Intensity-dependent Rabi model with a Kerr term: can a converged truncation be trusted?

A doublet (σz = ±1, σ₊ = σ₋† = |↑⟩⟨↓|) couples to an untruncated oscillator a. In units of a's quantum,
H = a†a + 6σz + 0.0005a†²a² + 0.48(a√(a†a) + √(a†a)a†)(σ₊ + σ₋).
Among the states that H connects to |0,↓⟩ (no quanta), the lowest level seems to settle when a few are kept. Is that plateau the sector's ground energy?

Bounds are rounded outwards (lower ones down, upper ones up). Gaps and percentages come from the printed numbers, and the percentage for the plateau is rounded up.

a√(a†a)σ₊ annihilates |0,↓⟩, and √(a†a)a†σ₊ and √(a†a)a†σ₋ alternately generate |0,↓⟩, |1,↑⟩, |2,↓⟩, |3,↑⟩, |4,↓⟩, …. In this chain d(n) = ⟨n|H|n⟩ and β(n) = ⟨n−1|H|n⟩², counting sites from 0.
|2j,↓⟩: d(2j) = 2j − 6 + 0.0005(2j)(2j−1) = 0.002j² + 1.999j − 6, β(2j) = 0.2304(2j)².
|2j+1,↑⟩: d(2j+1) = (2j+1) + 6 + 0.0005(2j+1)(2j) = 0.002j² + 2.001j + 7, β(2j+1) = 0.2304(2j+1)².
Thus d = −6, 7, −3.999, 9.003, −1.994, 11.01, 0.015, 13.021, … and β = 0, 0.2304, 0.9216, 2.0736, 3.6864, 5.76, 8.2944, 11.2896, ….

Cut after sites 1, 2, 3, 4, 6 and 8, the chain gives the upper bounds −6.01769898, −6.01834109, −6.01839002, −6.01839346, −6.01839383 and −6.01839384.

Further along, a flat wave of alternating sign has about this energy:
n | (d(n) + d(n+1))/2 | β(n+1) | β(n+2) | mean d minus both √β
2 | 2.502 | 2.0736 | 3.6864 | −0.858
4 | 4.508 | 5.76 | 8.2944 | −0.772
10 | 10.55 | 27.8784 | 33.1776 | −0.490
20 | 20.7 | 101.6064 | 111.5136 | 0.0600
40 | 41.3 | 387.3024 | 406.4256 | 1.46
100 | 105.5 | 2350.3104 | 2397.0816 | 8.06
200 | 220.5 | 9308.3904 | 9401.2416 | 27.1
400 | 480.5 | 37048.5504 | 37233.5616 | 95.1

For any weight q > 0, a link can lower the energy by at most qψ(n)² + (β/q)ψ(n−1)², by a completed square. So H ≥ diag R, with R(n) = d(n) − q(n) − β(n+1)/q(n+1) and q(0) = 0. The weights q(2j) = 0.6(2j) and q(2j+1) = 0.75(2j+1) give
R(2j) = 0.002j² + 1.999j − 6 − 0.6(2j) − 0.3072(2j+1) = 0.002j² + 0.1846j − 6.3072,
R(2j+1) = 0.002j² + 2.001j + 7 − 0.75(2j+1) − 0.384(2j+2) = 0.002j² − 0.267j + 5.482.
So the lowest energy is E ≥ R(0) = −6.3072.

Now keep up to 6 sites exact. Beyond site 5, R(n) ≥ R(6) = −5.7354 ≥ x = −6.01841, so there the pivots of H − x, eliminated inwards by p(n) = d(n) − x − β(n+1)/p(n+1), are at least q(n). From q(6) = 3.6, rounding down:
p(5): 17.02841 − 8.2944/3.6 → 14.72441
p(4): 4.02441 − 5.76/14.72441 → 3.63322
p(3): 15.02141 − 3.6864/3.63322 → 14.00677
p(2): 2.01941 − 2.0736/14.00677 → 1.87136
p(1): 13.01841 − 0.9216/1.87136 → 12.52593
p(0): 0.01841 − 0.2304/12.52593 → 0.00001
All are positive, so E ≥ −6.01841. Each row below is a separate certificate, whose pivots keep more digits than the worked ones. With S = d(0) − E ≈ 0.0184:
last site kept | lower (pivots) | upper (chain cut there) | gap/S | time
1 | −6.13 (tail) | −6.01 | 6.5 | 3 ms
2 | −6.01892 | −6.01834 | 0.032 | 3 ms
3 | −6.0183961 | −6.0183900 | 3.3e-4 | 4 ms
4 | −6.0183959 | −6.0183934 | 1.4e-4 | 4 ms
5 | −6.018393866 | −6.018393805 | 3.3e-6 | 4 ms
(tail): set by the least R further out.

So the plateau is the lowest level, to within 0.0002% of S. The last trial state peaks on site 0, |0,↓⟩, with ⟨a†a⟩ ≈ 0.00225 and ⟨σz⟩ ≈ −0.997 (uncertified). The first bound is short by 1570% of S.